Raising a lower bound one three-body moment at a time: 6 electrons in 5 orbitals of the molecule COC=N

The molecule C₂H₅NO (SMILES COC=N, with its heavy atoms numbered from the left). Bond lengths in Å: O–C3 1.35; C3–N 1.25. We keep 6 electrons in 5 delocalized RHF/6-31G* orbitals, named by their main parts, and freeze the other 26. Filled in the mean field: 1 = σ(O–C3), 2 = p(O) + π(C3–N), 3 = p(O) − π(C3–N). Empty: 4 = π*(C3–N), 5 = σ*(O–C3).

Let a_p and b_p remove an up and a down electron from orbital p, and E_pq = a_p†a_q + b_p†b_q. Then H = Σ h_pq E_pq + ½ Σ (pq|rs) (E_pq E_rs − δ_qr E_ps) is defined by these rounded integrals, with h_pq = h_qp and (pq|rs) = (qp|rs) = (rs|pq). Any others are set to zero. That can drop small repulsion integrals, apart from their mean field, which we add to h. With that and the rounding, this H is only a model of the active space. Energies are in millihartree.
h11 = −3845, h22 = −2950, h33 = −2273, h44 = −2070, h55 = −2458, h15 = −256, h23 = −293, h24 = 10, h34 = 284
(11|11) = 866, (11|22) = 603, (11|33) = 388, (11|44) = 435, (11|55) = 721, (22|22) = 568, (22|33) = 379, (22|44) = 384, (22|55) = 538, (33|33) = 456, (33|44) = 454, (33|55) = 402, (44|44) = 526, (44|55) = 471, (55|55) = 681
(12|12) = 62, (13|13) = 11, (14|14) = 15, (15|15) = 175, (23|23) = 119, (24|24) = 62, (25|25) = 26, (34|34) = 122, (35|35) = 12, (45|45) = 29
(11|15) = 96, (11|23) = 114, (11|24) = 2, (11|34) = −109, (22|15) = 95, (22|23) = 124, (22|24) = −35, (22|34) = −84, (33|15) = −5, (33|23) = −40, (33|24) = −16, (33|34) = 51, (44|15) = −64, (44|23) = −66, (44|24) = 40, (44|34) = 9, (55|15) = 27, (55|23) = 60, (55|24) = 23, (55|34) = −95
(12|13) = 19, (12|14) = 7, (12|25) = 14, (12|35) = 22, (12|45) = −29, (13|14) = −6, (13|25) = 15, (13|35) = 5, (14|25) = −16, (14|35) = 4, (14|45) = −16, (15|23) = 95, (15|24) = −69, (15|34) = −10, (23|24) = −45, (23|34) = −60, (24|34) = −37, (25|35) = 4, (25|45) = 7, (35|45) = −14

E₀ is the lowest energy of this finite-basis H for N↑ = 3 up and N↓ = 3 down electrons. Write u_p = a_p†a_p and d_p = b_p†b_p for the occupations. ⟨H⟩ is linear in the moments, the expectation values of normal-ordered products, which make up the reduced density matrices (RDMs). As H is real, we can take the state to be real, so that a product and its adjoint have the same moment. We also average every state over exchanging up and down, so that ⟨d1⟩ = ⟨u1⟩ and so on. Minimizing ⟨H⟩ over all values of the moments that meet a chosen set of necessary conditions is a semidefinite program, and gives a lower bound (the variational 2-RDM method, or bootstrap).

The N-representability conditions that we impose are:
- Sum rules: ⟨(N↑ − 3)X⟩ = ⟨(N↓ − 3)X⟩ = 0, where X is 1, a_p†a_q or b_p†b_q.
- Products of occupations have the moments of some probability distribution over determinants. Any other moment has the box bounds ±0.5.
- The square O†O has ⟨O†O⟩ ≥ 0 for every real combination O of the operators in a chosen basis, so that their moment matrix ⟨A†B⟩ is positive semidefinite. It has a block for each way of changing N↑ and N↓, up to exchanging them: a†a (with b†b and 1), a†b, aa, ba, a†a†, a†b†, a and a†. Complete blocks give the P (pair), Q (hole pair) and G (particle–hole) conditions.

This H is small enough to diagonalize, so we do that first. To make a trial state, we take the main kets of the exact lowest state, and optimize and round their amplitudes. This trial state, which we don't normalize, gives an upper bound. In its kets, pq creates the singlet pair a_p†b_q† + a_q†b_p†, and pp creates a_p†b_p†.
ψ = 200|11 22 33⟩ − 31|11 22 44⟩ − 14|22 33 55⟩ − 9|11 23 44⟩ − 9|11 33 44⟩ + 5|11 24 33⟩ + 5|15 24 33⟩ − 3|11 33 55⟩ − 2|11 22 34⟩ − 2|12 33 45⟩ + 2|15 22 34⟩ + 2|22 44 55⟩ + |13 22 45⟩ + |15 23 44⟩ + |23 44 55⟩ + |24 33 55⟩ + |33 44 55⟩
Its energy is U ≈ −11195.027, and its correlation energy, counted from its first ket, is 45. The orbitals hold 1.99, 1.99, 1.95, 0.06 and 0.01 electrons. By the gap we mean U minus the lower bound, and by a gain or loss a rise or fall of the lower bound.

Let T be a product that moves one or two electrons, and let Π project on a pattern of occupations of some spin orbitals that T leaves alone, its spectators. The Cauchy–Schwarz inequality gives |⟨ΠT⟩| ≤ √(⟨ΠT†T⟩⟨ΠTT†⟩), which is the condition from a 2×2 moment matrix. For T = a1†a2, say, T†T = u2(1 − u1) and TT† = u1(1 − u2). So the right side has the probabilities of the determinants that ΠT acts on and leads to, and our distribution gives both. With one spectator for a T that moves two electrons, or two for a T that moves one, the left sides for all the patterns share a single new three-body moment z: the average of T times the spectators' occupations. Each confines z to an interval, and if the intervals don't meet, the minimizer is ruled out.

We start with these operators in the basis:
Complete blocks: aa, ba, a†a†, a†b†
The bound is then −11233.4.

At each step we add one three-body moment with its inequalities. A candidate's conflict is the highest lower end of its intervals minus the lowest upper end, which is never positive in a true state. We work it out for every new moment whose patterns can all occur. Where it is positive, we shortlist the moments with the largest conflicts, the best by a cheap score that uses ψ, and a few at random. We try each candidate by solving again, and keep the best. Those that we show or work through are picked afterwards: the winner, and a random sample of the others. Choices are made before rounding, and ties or very near ties are broken arbitrarily. Gains, losses and computed bounds follow from the rounded gaps, so a very small gain or loss shows as zero. Moments, matrix entries, weights and other diagnostics are each rounded from unrounded values, so they can disagree in the last digits, or show as zero when small. Numbers are computed in floating point unless they are called proved. Proved bounds are rounded outwards, and the windows between them come from the printed numbers, as do percentages. By the minimizer we mean the optimal moments, taken near their analytic centre if they aren't unique.

Step 1. The gap is 38.4. We try 15 candidates, and show 9.
The off-diagonal moments that lower the minimizer's energy most, relative to ψ, are ⟨a1†b2†b4a5⟩ = 0.12 (0.03 in ψ; coefficient −276 in ⟨H⟩, counting every term with this moment), ⟨a1†a2†a5a4⟩ = −0.12 (−0.02 in ψ; coefficient 212 in ⟨H⟩), ⟨a1†b1†b5a5⟩ = −0.13 (−0.07 in ψ; coefficient 350 in ⟨H⟩) and ⟨d1a3†a4⟩ = 0.03 (−0.01 in ψ; coefficient −436 in ⟨H⟩).
The minimizer's likeliest determinants, leaving out mirror images, have these probabilities (and in ψ): u1u2u3d1d2d3 0.95 (0.96), u1u2u4d1d2d4 0.021 (0.023), u3u4u5d3d4d5 0.014 (0.0000), u1u2u3d1d3d4 0.0066 (0.0006), u1u2u3d1d2d4 0.0010 (0.0001), u2u4u5d3d4d5 0.0008 (0.0000), u1u2u5d1d4d5 0.0003 (0.0000).
Take T = a1†b1†b5a5 and z = ⟨u4T⟩. The minimizer has ⟨T⟩ = −0.126 (−0.07 in ψ; coefficient 350 in ⟨H⟩).
For u4 = 1, |z| ≤ √(0.0160 × 0.028) = 0.021.
For u4 = 0, |⟨T⟩ − z| ≤ √(0.00017 × 0.96) = 0.013, so −0.139 ≤ z ≤ −0.113.
The conflict is 0.092, and adding z gains 16.0.
Other candidates:
T | spectators | conflict | gain
a2†a3 | u1, d2 | 0.0076 | 1.7
a1†a2†a5a4 | d4 | 0.10 | 9.7
a1†a2†a5a4 | d5 | 0.12 | 12.7
a1†b1†b5a5 | u2 | 0.085 | 14.5
a1†b2†b1a4 | d4 | 0.00046 | 0.1
a1†b2†b4a5 | u4 | 0.093 | 9.0
a1†b2†b4a5 | d5 | 0.12 | 12.3
a2†b2†b4a4 | u1 | 0.11 | 5.8
We keep T = a1†b1†b5a5 with spectator u4.

Step 2. The gap is 22.38. We try 15 candidates, and show 10.
(a) Take T = a1†a5 and z = ⟨d1d4T⟩. The minimizer has ⟨T⟩ = −0.010 (0.001 in ψ; coefficient −1024 in ⟨H⟩), ⟨d1T⟩ = −0.013 (0.001 in ψ; coefficient 384 in ⟨H⟩) and ⟨d4T⟩ = 0.009 (0.001 in ψ; coefficient −256 in ⟨H⟩).
For d1 = 1 and d4 = 1, |z| ≤ √(0.0014 × 0.032) = 0.007.
For d1 = 1 and d4 = 0, |⟨d1T⟩ − z| ≤ √(0 × 0.95) = 0.000, so −0.013 ≤ z ≤ −0.013.
For d1 = 0 and d4 = 1, |⟨d4T⟩ − z| ≤ √(0.0072 × 0.00085) = 0.002, so 0.007 ≤ z ≤ 0.011.
For d1 = 0 and d4 = 0, |⟨T⟩ − ⟨d1T⟩ − ⟨d4T⟩ + z| ≤ √(0.0052 × 0) = 0.000, so 0.006 ≤ z ≤ 0.006.
The conflict is 0.020, and adding z gains 0.14.
(b) Take T = a2†a3 and z = ⟨d3d4T⟩. The minimizer has ⟨T⟩ = 0.00611 (0.0086 in ψ; coefficient −1172 in ⟨H⟩), ⟨d3T⟩ = −0.00031 (0.0018 in ψ; coefficient −160 in ⟨H⟩) and ⟨d4T⟩ = 0.00744 (0.0088 in ψ; coefficient −264 in ⟨H⟩).
For d3 = 1 and d4 = 1, |z| ≤ √(0.00944 × 0.000938) = 0.00298.
For d3 = 1 and d4 = 0, |⟨d3T⟩ − z| ≤ √(0.00463 × 0.000182) = 0.00092, so −0.00123 ≤ z ≤ 0.00061.
For d3 = 0 and d4 = 1, |⟨d4T⟩ − z| ≤ √(0.000983 × 0.02604) = 0.00506, so 0.00238 ≤ z ≤ 0.01250.
For d3 = 0 and d4 = 0, |⟨T⟩ − ⟨d3T⟩ − ⟨d4T⟩ + z| ≤ √(0 × 0.00021) = 0.00000, so 0.00102 ≤ z ≤ 0.00102.
The conflict is 0.00177, and adding z gains 0.05.
Other candidates:
T | spectators | conflict | gain
a1†a5 | u4, d1 | 0.017 | 0.12
a1†a5 | u4, d5 | 0.017 | 0.20
a1†a5 | d4, d5 | 0.018 | 0.37
a2†a4 | d4, d5 | 0.012 | 0.05
a1†a2†a5a4 | d1 | 0.059 | 2.83
a1†a2†a5a4 | d2 | 0.039 | 0.62
a1†a2†a5a4 | d5 | 0.059 | 2.96
a1†b2†b4a5 | d5 | 0.058 | 2.73
We keep T = a1†a2†a5a4 with spectator d5.

Step 3. The gap is 19.42. We try 16 candidates, and show 9.
Off the diagonal, the energy is lowered most by ⟨a1†b2†b4a5⟩ = 0.08 (0.03 in ψ; coefficient −276 in ⟨H⟩), ⟨d1a3†a4⟩ = 0.016 (−0.007 in ψ; coefficient −436 in ⟨H⟩), ⟨a1†a2†a5a4⟩ = −0.07 (−0.02 in ψ; coefficient 212 in ⟨H⟩) and ⟨u1a3†a4⟩ = 0.015 (−0.007 in ψ; coefficient −412 in ⟨H⟩).
(a) Take T = a1†a5 and z = ⟨u2d5T⟩. The minimizer has ⟨T⟩ = −0.0122 (0.001 in ψ; coefficient −1024 in ⟨H⟩), ⟨u2T⟩ = −0.0142 (0.001 in ψ; coefficient 324 in ⟨H⟩) and ⟨d5T⟩ = 0.0006 (0.00034 in ψ; coefficient 108 in ⟨H⟩).
For u2 = 1 and d5 = 1, |z| ≤ √(0.0065 × 0.000076) = 0.0007.
For u2 = 1 and d5 = 0, |⟨u2T⟩ − z| ≤ √(0 × 0.98) = 0.0000, so −0.0142 ≤ z ≤ −0.0142.
For u2 = 0 and d5 = 1, |⟨d5T⟩ − z| ≤ √(0.00092 × 0.0052) = 0.0022, so −0.0016 ≤ z ≤ 0.0028.
For u2 = 0 and d5 = 0, |⟨T⟩ − ⟨u2T⟩ − ⟨d5T⟩ + z| ≤ √(0.0051 × 0.00273) = 0.0037, so −0.0051 ≤ z ≤ 0.0023.
The conflict is 0.0135, and adding z gains 0.01.
(b) Take T = a1†b2†b4a5 and z = ⟨u4T⟩. The minimizer has ⟨T⟩ = 0.081 (0.03 in ψ; coefficient −276 in ⟨H⟩).
For u4 = 1, |z| ≤ √(0.0062 × 0.0029) = 0.004.
For u4 = 0, |⟨T⟩ − z| ≤ √(0.00092 × 0.95) = 0.030, so 0.051 ≤ z ≤ 0.111.
The conflict is 0.047, and adding z gains 4.38.
Other candidates:
T | spectators | conflict | gain
a1†a5 | u4, d1 | 0.014 | 0.08
a1†a5 | u4, d5 | 0.014 | 0.07
a1†a2†a5a4 | d4 | 0.037 | 1.54
a2†b2†b5a5 | u3 | 0.041 | 0.38
a2†b2†b5a5 | u4 | 0.041 | 0.48
a2†b3†b2a3 | u5 | 0.0011 | 0.24
a2†b4†b3a3 | d5 | 0.00076 | 0.11
We keep T = a1†b2†b4a5 with spectator u4.

Step 4. The gap is 15.04. We try 17 candidates, and show 11.
The minimizer's likeliest determinants, leaving out mirror images, have these probabilities (and in ψ): u1u2u3d1d2d3 0.95 (0.96), u1u2u4d1d2d4 0.028 (0.023), u2u3u5d3d4d5 0.0033 (0.0000), u1u3u4d3d4d5 0.0024 (0.0000), u2u3u5d2d3d5 0.0019 (0.0047), u1u3u4d1d3d4 0.0015 (0.0019), u1u2u4d3d4d5 0.0011 (0.0000).
(a) Take T = a1†b2†b5a4 and z = ⟨u3T⟩. The minimizer has ⟨T⟩ = 0.027 (0.010 in ψ; coefficient −64 in ⟨H⟩).
For u3 = 1, |z| ≤ √(0 × 0.95) = 0.000.
For u3 = 0, |⟨T⟩ − z| ≤ √(0 × 0) = 0.000, so 0.027 ≤ z ≤ 0.027.
The conflict is 0.027, and adding z gains 0.43.
(b) Take T = a1†b4†b1a4 and z = ⟨u5T⟩. The minimizer has ⟨T⟩ = 0.0042 (0.000 in ψ; coefficient 30 in ⟨H⟩).
For u5 = 1, |z| ≤ √(0.000091 × 0) = 0.0000.
For u5 = 0, |⟨T⟩ − z| ≤ √(0 × 0.000091) = 0.0000, so 0.0042 ≤ z ≤ 0.0042.
The conflict is 0.0042, and adding z gains 0.10.
Other candidates:
T | spectators | conflict | gain
a1†a5 | u2, d1 | 0.010 | 0.01
a1†a5 | u4, d5 | 0.011 | 0.01
a2†a4 | u5, d4 | 0.040 | 0.59
a2†a4 | d1, d4 | 0.035 | 0.62
a2†a4 | d4, d5 | 0.035 | 0.60
a1†b2†b5a4 | u5 | 0.027 | 0.49
a1†b2†b5a4 | d1 | 0.027 | 0.21
a1†b2†b5a4 | d3 | 0.027 | 0.36
a1†b2†b5a4 | d4 | 0.027 | 0.36
We keep T = a2†a4 with spectators d1 and d4.

Step 5. The gap is 14.42. We try 15 candidates, and show 11.
Off the diagonal, the energy is lowered most by ⟨a1†a2†a5a4⟩ = −0.06 (−0.02 in ψ; coefficient 212 in ⟨H⟩), ⟨d1a3†a4⟩ = 0.007 (−0.007 in ψ; coefficient −436 in ⟨H⟩), ⟨a1†b2†b4a5⟩ = 0.056 (0.034 in ψ; coefficient −276 in ⟨H⟩) and ⟨u1a3†a4⟩ = 0.007 (−0.007 in ψ; coefficient −412 in ⟨H⟩).
(a) Take T = a1†b2†b5a4 and z = ⟨u3T⟩. The minimizer has ⟨T⟩ = 0.029 (0.010 in ψ; coefficient −64 in ⟨H⟩).
For u3 = 1, |z| ≤ √(0 × 0.95) = 0.000.
For u3 = 0, |⟨T⟩ − z| ≤ √(0 × 0) = 0.000, so 0.029 ≤ z ≤ 0.029.
The conflict is 0.029, and adding z gains 0.45.
(b) Take T = a1†b2†b5a4 and z = ⟨d3T⟩. The minimizer has ⟨T⟩ = 0.029 (0.010 in ψ; coefficient −64 in ⟨H⟩).
For d3 = 1, |z| ≤ √(0 × 0.95) = 0.000.
For d3 = 0, |⟨T⟩ − z| ≤ √(0 × 0.00029) = 0.000, so 0.029 ≤ z ≤ 0.029.
The conflict is 0.029, and adding z gains 0.37.
Other candidates:
T | spectators | conflict | gain
a1†a5 | u2, d5 | 0.010 | 0.01
a1†a5 | u4, d1 | 0.011 | 0.02
a1†a3†a5a4 | d1 | 0.019 | 0.07
a1†b2†b5a4 | u2 | 0.029 | 0.22
a1†b2†b5a4 | u5 | 0.029 | 0.54
a1†b2†b5a4 | d1 | 0.029 | 0.22
a1†b2†b5a4 | d4 | 0.029 | 0.37
a2†b3†b4a4 | u1 | 0.019 | 0.21
a1†b5†b4a4 | d1 | 0.00039 | 0.00
We keep T = a1†b2†b5a4 with spectator u5.

Step 6. The gap is 13.88. We try 17 candidates, and show 6.
(a) Take T = a1†b1†b4a4 and z = ⟨u3T⟩. The minimizer has ⟨T⟩ = −0.021 (0.000 in ψ; coefficient 30 in ⟨H⟩).
For u3 = 1, |z| ≤ √(0 × 0.95) = 0.000.
For u3 = 0, |⟨T⟩ − z| ≤ √(0.00035 × 0) = 0.000, so −0.021 ≤ z ≤ −0.021.
The conflict is 0.021, and adding z gains 0.06.
(b) Take T = a1†b1†b4a4 and z = ⟨u5T⟩. The minimizer has ⟨T⟩ = −0.021 (0.000 in ψ; coefficient 30 in ⟨H⟩).
For u5 = 1, |z| ≤ √(0.00035 × 0) = 0.000.
For u5 = 0, |⟨T⟩ − z| ≤ √(0 × 0.95) = 0.000, so −0.021 ≤ z ≤ −0.021.
The conflict is 0.021, and adding z gains 0.09.
Other candidates:
T | spectators | conflict | gain
a1†a5 | u2, d1 | 0.012 | 0.03
a1†a5 | u4, d1 | 0.013 | 0.03
a2†a3 | u1, d3 | 0.0054 | 0.21
a1†b2†b4a5 | d5 | 0.011 | 0.17
We keep T = a2†a3 with spectators u1 and d3.

Step 7. The gap is 13.67. We try 17 candidates, and show 6.
Off the diagonal, the energy is lowered most by ⟨a1†a2†a5a4⟩ = −0.056 (−0.024 in ψ; coefficient 212 in ⟨H⟩), ⟨a1†b2†b4a5⟩ = 0.058 (0.034 in ψ; coefficient −276 in ⟨H⟩), ⟨d1a3†a4⟩ = 0.006 (−0.007 in ψ; coefficient −436 in ⟨H⟩) and ⟨d2a1†a5⟩ = −0.015 (0.000 in ψ; coefficient 380 in ⟨H⟩).
The minimizer's likeliest determinants, leaving out mirror images, have these probabilities (and in ψ): u1u2u3d1d2d3 0.95 (0.96), u1u2u4d1d2d4 0.028 (0.023), u2u3u5d3d4d5 0.0032 (0.0000), u1u3u4d3d4d5 0.0026 (0.0000), u1u2u3d1d3d4 0.0022 (0.0006), u2u3u5d2d3d5 0.0020 (0.0047), u1u2u4d1d3d4 0.0014 (0.0019).
(a) Take T = a1†a5 and z = ⟨u2d5T⟩. The minimizer has ⟨T⟩ = −0.0110 (0.001 in ψ; coefficient −1024 in ⟨H⟩), ⟨u2T⟩ = −0.0135 (0.001 in ψ; coefficient 324 in ⟨H⟩) and ⟨d5T⟩ = 0.0005 (0.00034 in ψ; coefficient 108 in ⟨H⟩).
For u2 = 1 and d5 = 1, |z| ≤ √(0.0060 × 0.00055) = 0.0018.
For u2 = 1 and d5 = 0, |⟨u2T⟩ − z| ≤ √(0 × 0.98) = 0.0000, so −0.0135 ≤ z ≤ −0.0135.
For u2 = 0 and d5 = 1, |⟨d5T⟩ − z| ≤ √(0.0032 × 0.00256) = 0.0029, so −0.0024 ≤ z ≤ 0.0034.
For u2 = 0 and d5 = 0, |⟨T⟩ − ⟨u2T⟩ − ⟨d5T⟩ + z| ≤ √(0.00312 × 0.0036) = 0.0034, so −0.0054 ≤ z ≤ 0.0014.
The conflict is 0.0117, and adding z gains 0.03.
(b) Take T = a1†a3†a5a4 and z = ⟨d5T⟩. The minimizer has ⟨T⟩ = −0.021 (−0.009 in ψ; coefficient 56 in ⟨H⟩).
For d5 = 1, |z| ≤ √(0.00047 × 0.00036) = 0.000.
For d5 = 0, |⟨T⟩ − z| ≤ √(0 × 0.95) = 0.000, so −0.021 ≤ z ≤ −0.021.
The conflict is 0.021, and adding z gains 0.17.
Other candidates:
T | spectators | conflict | gain
a1†a5 | u2, d1 | 0.012 | 0.04
a1†a5 | u4, d5 | 0.012 | 0.04
a3†a4 | d1, d4 | 0.0074 | 0.01
a2†b2†b5a5 | u4 | 0.024 | 0.13
We keep T = a1†a3†a5a4 with spectator d5.

Step 8. The gap is 13.50. We try 14 candidates, and show 7.
(a) Take T = a2†b2†b4a4 and z = ⟨u5T⟩. The minimizer has ⟨T⟩ = −0.0650 (−0.044 in ψ; coefficient 124 in ⟨H⟩).
For u5 = 1, |z| ≤ √(0.0025 × 0.00220) = 0.0023.
For u5 = 0, |⟨T⟩ − z| ≤ √(0.002501 × 0.949) = 0.0487, so −0.1137 ≤ z ≤ −0.0163.
The conflict is 0.0140, and adding z gains 0.37.
(b) Take T = a2†b2†b5a5 and z = ⟨u3T⟩. The minimizer has ⟨T⟩ = −0.0238 (−0.014 in ψ; coefficient 52 in ⟨H⟩).
For u3 = 1, |z| ≤ √(0.0000166 × 0.95) = 0.0040.
For u3 = 0, |⟨T⟩ − z| ≤ √(0.000017 × 0.028) = 0.0007, so −0.0245 ≤ z ≤ −0.0231.
The conflict is 0.0191, and adding z gains 0.09.
Other candidates:
T | spectators | conflict | gain
a1†a5 | u4, d1 | 0.012 | 0.03
a1†b1†b4a4 | u2 | 0.022 | 0.10
a1†b1†b4a4 | u3 | 0.022 | 0.08
a2†b2†b5a5 | u1 | 0.018 | 0.05
a4†b5†b4a5 | u1 | 0.00087 | 0.01
We keep T = a2†b2†b4a4 with spectator u5.

Step 9. The gap is 13.13. We try 15 candidates, and show 9.
Off the diagonal, the energy is lowered most by ⟨a1†b2†b4a5⟩ = 0.059 (0.034 in ψ; coefficient −276 in ⟨H⟩), ⟨a1†a2†a5a4⟩ = −0.054 (−0.024 in ψ; coefficient 212 in ⟨H⟩), ⟨d2a1†a5⟩ = −0.014 (0.000 in ψ; coefficient 380 in ⟨H⟩) and ⟨d1a3†a4⟩ = 0.005 (−0.007 in ψ; coefficient −436 in ⟨H⟩).
(a) Take T = a2†b2†b5a5 and z = ⟨u1T⟩. The minimizer has ⟨T⟩ = −0.036 (−0.014 in ψ; coefficient 52 in ⟨H⟩).
For u1 = 1, |z| ≤ √(0 × 0.98) = 0.000.
For u1 = 0, |⟨T⟩ − z| ≤ √(0 × 0) = 0.000, so −0.036 ≤ z ≤ −0.036.
The conflict is 0.036, and adding z gains 0.34.
(b) Take T = a2†b2†b5a5 and z = ⟨u3T⟩. The minimizer has ⟨T⟩ = −0.036 (−0.014 in ψ; coefficient 52 in ⟨H⟩).
For u3 = 1, |z| ≤ √(0 × 0.95) = 0.000.
For u3 = 0, |⟨T⟩ − z| ≤ √(0 × 0.028) = 0.000, so −0.036 ≤ z ≤ −0.036.
The conflict is 0.036, and adding z gains 0.43.
Other candidates:
T | spectators | conflict | gain
a1†a5 | u4, d1 | 0.011 | 0.03
a1†a5 | u4, d5 | 0.010 | 0.03
a3†a4 | d1, d5 | 0.0033 | 0.51
a1†b1†b4a4 | u2 | 0.025 | 0.11
a1†b1†b4a4 | u5 | 0.025 | 0.12
a1†b2†b4a5 | d5 | 0.017 | 0.40
a1†b5†b4a4 | u3 | 0.00046 | 0.02
We keep T = a3†a4 with spectators d1 and d5.

Step 10. The gap is 12.62. We try 15 candidates, and show 8.
The minimizer's likeliest determinants, leaving out mirror images, have these probabilities (and in ψ): u1u2u3d1d2d3 0.95 (0.96), u1u2u4d1d2d4 0.028 (0.023), u2u3u5d3d4d5 0.0034 (0.0000), u1u3u4d1d3d4 0.0025 (0.0019), u2u3u5d2d3d5 0.0019 (0.0047), u1u2u3d3d4d5 0.0011 (0.0006), u1u3u4d3d4d5 0.0011 (0.0000).
(a) Take T = a1†a5 and z = ⟨u4d1T⟩. The minimizer has ⟨T⟩ = −0.0112 (0.001 in ψ; coefficient −1024 in ⟨H⟩), ⟨d1T⟩ = −0.0129 (0.001 in ψ; coefficient 384 in ⟨H⟩) and ⟨u4T⟩ = 0.0009 (0.0003 in ψ; coefficient −192 in ⟨H⟩).
For u4 = 1 and d1 = 1, |z| ≤ √(0.00297 × 0.0327) = 0.0099.
For u4 = 1 and d1 = 0, |⟨u4T⟩ − z| ≤ √(0.0034 × 0.00184) = 0.0025, so −0.0016 ≤ z ≤ 0.0034.
For u4 = 0 and d1 = 1, |⟨d1T⟩ − z| ≤ √(0.00000086 × 0.95) = 0.0009, so −0.0138 ≤ z ≤ −0.0120.
For u4 = 0 and d1 = 0, |⟨T⟩ − ⟨d1T⟩ − ⟨u4T⟩ + z| ≤ √(0.0053 × 0.00113) = 0.0024, so −0.0032 ≤ z ≤ 0.0016.
The conflict is 0.0104, and adding z gains 0.00.
(b) Take T = a1†b2†b4a5 and z = ⟨d5T⟩. The minimizer has ⟨T⟩ = 0.058 (0.034 in ψ; coefficient −276 in ⟨H⟩).
For d5 = 1, |z| ≤ √(0.0034 × 0.00037) = 0.001.
For d5 = 0, |⟨T⟩ − z| ≤ √(0.00123 × 0.95) = 0.034, so 0.024 ≤ z ≤ 0.092.
The conflict is 0.023, and adding z gains 0.63.
Other candidates:
T | spectators | conflict | gain
a1†b1†b4a4 | u2 | 0.028 | 0.14
a1†b1†b4a4 | u3 | 0.028 | 0.12
a1†b2†b4a5 | d1 | 0.023 | 0.48
a2†b2†b5a5 | u3 | 0.022 | 0.34
a2†b3†b4a4 | u1 | 0.012 | 0.07
a2†b5†b3a5 | u1 | 0.0024 | 0.01
We keep T = a1†b2†b4a5 with spectator d5.

Step 11. The gap is 11.99. We try 14 candidates, and show 9.
Off the diagonal, the energy is lowered most by ⟨a1†a2†a5a4⟩ = −0.053 (−0.024 in ψ; coefficient 212 in ⟨H⟩), ⟨d2a1†a5⟩ = −0.015 (0.000 in ψ; coefficient 380 in ⟨H⟩), ⟨d1a3†a4⟩ = 0.006 (−0.007 in ψ; coefficient −436 in ⟨H⟩) and ⟨d1a1†a5⟩ = −0.014 (0.001 in ψ; coefficient 384 in ⟨H⟩).
(a) Take T = a2†b2†b5a5 and z = ⟨u3T⟩. The minimizer has ⟨T⟩ = −0.038 (−0.014 in ψ; coefficient 52 in ⟨H⟩).
For u3 = 1, |z| ≤ √(0 × 0.95) = 0.000.
For u3 = 0, |⟨T⟩ − z| ≤ √(0 × 0.028) = 0.000, so −0.038 ≤ z ≤ −0.038.
The conflict is 0.038, and adding z gains 0.44.
(b) Take T = a1†b5†b3a4 and z = ⟨d2T⟩. The minimizer has ⟨T⟩ = −0.00083 (0.0000 in ψ; coefficient 16 in ⟨H⟩).
For d2 = 1, |z| ≤ √(0.00043 × 0) = 0.00000.
For d2 = 0, |⟨T⟩ − z| ≤ √(0.0026 × 0) = 0.00000, so −0.00083 ≤ z ≤ −0.00083.
The conflict is 0.00083, and adding z gains 0.01.
Other candidates:
T | spectators | conflict | gain
a1†b1†b4a4 | u2 | 0.024 | 0.14
a2†b2†b5a5 | u1 | 0.038 | 0.33
a2†b2†b5a5 | u4 | 0.038 | 0.44
a2†b3†b4a4 | u1 | 0.019 | 0.14
a2†b3†b4a4 | u3 | 0.015 | 0.11
a2†b3†b4a4 | u5 | 0.019 | 0.14
a2†b3†b4a4 | d1 | 0.023 | 0.18
We keep T = a2†b2†b5a5 with spectator u3.

Step 12. The gap is 11.55. We try 15 candidates, and show 7.
(a) Take T = a2†a3 and z = ⟨d2d3T⟩. The minimizer has ⟨T⟩ = 0.0044 (0.009 in ψ; coefficient −1172 in ⟨H⟩), ⟨d2T⟩ = 0.0017 (0.007 in ψ; coefficient 496 in ⟨H⟩) and ⟨d3T⟩ = −0.0020 (0.002 in ψ; coefficient −160 in ⟨H⟩).
For d2 = 1 and d3 = 1, |z| ≤ √(0.0036 × 0) = 0.0000.
For d2 = 1 and d3 = 0, |⟨d2T⟩ − z| ≤ √(0.00140 × 0.0277) = 0.0062, so −0.0045 ≤ z ≤ 0.0079.
For d2 = 0 and d3 = 1, |⟨d3T⟩ − z| ≤ √(0.0056 × 0.00140) = 0.0028, so −0.0048 ≤ z ≤ 0.0008.
For d2 = 0 and d3 = 0, |⟨T⟩ − ⟨d2T⟩ − ⟨d3T⟩ + z| ≤ √(0.00037 × 0.000000065) = 0.0000, so −0.0047 ≤ z ≤ −0.0047.
The conflict is 0.0047, and adding z gains 0.27.
(b) Take T = a1†b1†b4a4 and z = ⟨u5T⟩. The minimizer has ⟨T⟩ = −0.023 (0.000 in ψ; coefficient 30 in ⟨H⟩).
For u5 = 1, |z| ≤ √(0.0000049 × 0) = 0.000.
For u5 = 0, |⟨T⟩ − z| ≤ √(0 × 0.95) = 0.000, so −0.023 ≤ z ≤ −0.023.
The conflict is 0.023, and adding z gains 0.13.
Other candidates:
T | spectators | conflict | gain
a1†b1†b4a4 | u2 | 0.021 | 0.11
a2†b3†b2a4 | u3 | 0.00037 | 0.01
a2†b3†b4a4 | u5 | 0.020 | 0.22
a2†b3†b4a4 | d1 | 0.019 | 0.19
a2†b3†b4a4 | d5 | 0.019 | 0.19
We keep T = a2†a3 with spectators d2 and d3.

Step 13. The gap is 11.28. We try 15 candidates, and show 8.
Off the diagonal, the energy is lowered most by ⟨a1†a2†a5a4⟩ = −0.052 (−0.024 in ψ; coefficient 212 in ⟨H⟩), ⟨d1a1†a5⟩ = −0.013 (0.001 in ψ; coefficient 384 in ⟨H⟩), ⟨d2a1†a5⟩ = −0.013 (0.000 in ψ; coefficient 380 in ⟨H⟩) and ⟨a1†b2†b4a5⟩ = 0.052 (0.034 in ψ; coefficient −276 in ⟨H⟩).
The minimizer's likeliest determinants, leaving out mirror images, have these probabilities (and in ψ): u1u2u3d1d2d3 0.95 (0.96), u1u2u4d1d2d4 0.028 (0.023), u2u3u5d2d3d5 0.0034 (0.0047), u1u3u4d1d3d4 0.0021 (0.0019), u2u3u5d3d4d5 0.0019 (0.0000), u1u3u4d3d4d5 0.0017 (0.0000), u1u2u3d1d3d4 0.0008 (0.0006).
(a) Take T = a1†a3†a5a4 and z = ⟨d4T⟩. The minimizer has ⟨T⟩ = −0.0193 (−0.009 in ψ; coefficient 56 in ⟨H⟩).
For d4 = 1, |z| ≤ √(0.00039 × 0.0019) = 0.0009.
For d4 = 0, |⟨T⟩ − z| ≤ √(0 × 0.95) = 0.0000, so −0.0193 ≤ z ≤ −0.0193.
The conflict is 0.0184, and adding z gains 0.14.
(b) Take T = a1†b1†b4a4 and z = ⟨u2T⟩. The minimizer has ⟨T⟩ = −0.022 (0.000 in ψ; coefficient 30 in ⟨H⟩).
For u2 = 1, |z| ≤ √(0.0000044 × 0.95) = 0.002.
For u2 = 0, |⟨T⟩ − z| ≤ √(0 × 0.000024) = 0.000, so −0.022 ≤ z ≤ −0.022.
The conflict is 0.020, and adding z gains 0.11.
Other candidates:
T | spectators | conflict | gain
a1†b1†b4a4 | u3 | 0.022 | 0.09
a1†b3†b4a5 | u4 | 0.016 | 0.11
a2†b3†b4a4 | u3 | 0.0075 | 0.04
a2†b3†b4a4 | d1 | 0.013 | 0.10
a2†b3†b4a4 | d2 | 0.0074 | 0.04
a1†b5†b3a4 | d4 | 0.00047 | 0.01
We keep T = a1†a3†a5a4 with spectator d4.

Step 14. The gap is 11.14. We try 15 candidates, and show 7.
(a) Take T = a2†b3†b4a4 and z = ⟨d5T⟩. The minimizer has ⟨T⟩ = 0.0346 (0.044 in ψ; coefficient −148 in ⟨H⟩).
For d5 = 1, |z| ≤ √(0.000092 × 0.0034) = 0.0006.
For d5 = 0, |⟨T⟩ − z| ≤ √(0.000634 × 0.951) = 0.0246, so 0.0100 ≤ z ≤ 0.0592.
The conflict is 0.0094, and adding z gains 0.05.
(b) Take T = a1†b4†b5a4 and z = ⟨d1T⟩. The minimizer has ⟨T⟩ = 0.0085 (0.000 in ψ; coefficient −64 in ⟨H⟩).
For d1 = 1, |z| ≤ √(0.000054 × 0.0015) = 0.0003.
For d1 = 0, |⟨T⟩ − z| ≤ √(0.0020 × 0.000054) = 0.0003, so 0.0082 ≤ z ≤ 0.0088.
The conflict is 0.0079, and adding z gains 0.17.
Other candidates:
T | spectators | conflict | gain
a1†b1†b4a4 | u2 | 0.022 | 0.11
a1†b1†b4a4 | u3 | 0.022 | 0.08
a1†b3†b5a4 | d2 | 0.013 | 0.05
a2†b3†b4a4 | u5 | 0.013 | 0.10
a1†b4†b5a4 | d2 | 0.0073 | 0.15
We keep T = a1†b4†b5a4 with spectator d1.

Step 15. The gap is 10.97. We try 15 candidates, and show 10.
Off the diagonal, the energy is lowered most by ⟨a1†a2†a5a4⟩ = −0.052 (−0.024 in ψ; coefficient 212 in ⟨H⟩), ⟨d1a1†a5⟩ = −0.013 (0.001 in ψ; coefficient 384 in ⟨H⟩), ⟨u1a3†a4⟩ = 0.005 (−0.007 in ψ; coefficient −412 in ⟨H⟩) and ⟨d1a3†a4⟩ = 0.005 (−0.007 in ψ; coefficient −436 in ⟨H⟩).
(a) Take T = a1†b1†b4a4 and z = ⟨u5T⟩. The minimizer has ⟨T⟩ = −0.022 (0.000 in ψ; coefficient 30 in ⟨H⟩).
For u5 = 1, |z| ≤ √(0 × 0.000044) = 0.000.
For u5 = 0, |⟨T⟩ − z| ≤ √(0 × 0.95) = 0.000, so −0.022 ≤ z ≤ −0.022.
The conflict is 0.022, and adding z gains 0.12.
(b) Take T = a2†b3†b4a4 and z = ⟨u3T⟩. The minimizer has ⟨T⟩ = 0.0351 (0.044 in ψ; coefficient −148 in ⟨H⟩).
For u3 = 1, |z| ≤ √(0.000837 × 0.955) = 0.0283.
For u3 = 0, |⟨T⟩ − z| ≤ √(0.0000034 × 0) = 0.0000, so 0.0351 ≤ z ≤ 0.0351.
The conflict is 0.0068, and adding z gains 0.03.
Other candidates:
T | spectators | conflict | gain
a1†b1†b4a4 | u2 | 0.022 | 0.12
a1†b1†b4a4 | u3 | 0.022 | 0.09
a1†b2†b5a2 | u5 | 0.00069 | 0.02
a1†b3†b5a4 | d4 | 0.013 | 0.05
a2†b3†b4a4 | u1 | 0.011 | 0.09
a2†b3†b4a4 | d2 | 0.0068 | 0.03
a2†b5†b4a5 | d3 | 0.0017 | 0.05
a3†b5†b3a5 | u2 | 0.0084 | 0.07
We keep T = a1†b1†b4a4 with spectator u5.

Step 16. The gap is 10.85. We try 15 candidates, and show 8.
The minimizer's likeliest determinants, leaving out mirror images, have these probabilities (and in ψ): u1u2u3d1d2d3 0.95 (0.96), u1u2u4d1d2d4 0.027 (0.023), u2u3u5d2d3d5 0.0036 (0.0047), u1u3u4d1d3d4 0.0022 (0.0019), u2u3u5d3d4d5 0.0017 (0.0000), u1u3u4d3d4d5 0.0016 (0.0000), u1u3u4d2d3d5 0.0009 (0.0012).
Take T = a2†b3†b4a4 and z = ⟨u5T⟩. The minimizer has ⟨T⟩ = 0.0350 (0.044 in ψ; coefficient −148 in ⟨H⟩).
For u5 = 1, |z| ≤ √(0.00028 × 0.0036) = 0.0010.
For u5 = 0, |⟨T⟩ − z| ≤ √(0.000485 × 0.951) = 0.0215, so 0.0135 ≤ z ≤ 0.0565.
The conflict is 0.0125, and adding z gains 0.10.
Other candidates:
T | spectators | conflict | gain
a1†b2†b1a3 | d5 | 0.00035 | 0.02
a1†b3†b5a4 | u3 | 0.0095 | 0.04
a1†b3†b5a4 | d1 | 0.0095 | 0.04
a1†b3†b5a4 | d4 | 0.013 | 0.04
a2†b3†b4a4 | u3 | 0.0079 | 0.04
a3†b5†b3a5 | u2 | 0.0086 | 0.07
a3†b5†b3a5 | u4 | 0.0085 | 0.07
We keep T = a2†b3†b4a4 with spectator u5.

With 16 three-body moments, the bound is −11205.78 and the gap is 10.75. We stop here to keep the program small. This is what each of the earlier moments is now worth:
T | spectators | gain when added | loss if removed now
a1†b1†b5a5 | u4 | 16.0 | 3.39
a1†a2†a5a4 | d5 | 2.96 | 2.95
a1†b2†b4a5 | u4 | 4.38 | 4.13
a2†a4 | d1, d4 | 0.62 | 0.53
a1†b2†b5a4 | u5 | 0.54 | 0.61
a2†a3 | u1, d3 | 0.21 | 0.00
a1†a3†a5a4 | d5 | 0.17 | 0.32
a2†b2†b4a4 | u5 | 0.37 | 1.16
a3†a4 | d1, d5 | 0.51 | 0.92
a1†b2†b4a5 | d5 | 0.63 | 1.02
a2†b2†b5a5 | u3 | 0.44 | 0.41
a2†a3 | d2, d3 | 0.27 | 0.06
a1†a3†a5a4 | d4 | 0.14 | 0.11
a1†b4†b5a4 | d1 | 0.17 | 0.17
a1†b1†b4a4 | u5 | 0.12 | 0.13
For comparison, complete P, Q and G conditions with our distribution over determinants but none of these inequalities would leave a gap of 1.258. Adding the T1 and T2 conditions as well, ⟨O†O + OO†⟩ ≥ 0 for every cubic O, would leave 0.363.

The sum-of-squares certificate for the conditions that we chose, rounded to rational numbers and verified in exact arithmetic, proves E₀ ≥ −11205.78.

With the trial state, we have proved −11205.78 ≤ E₀ ≤ −11195.02, a window of 10.76, or 24% of ψ's correlation energy. Our earlier diagonalization gave E₀ ≈ −11195.38, so the lower bound is off by 10.40 and the upper by 0.36.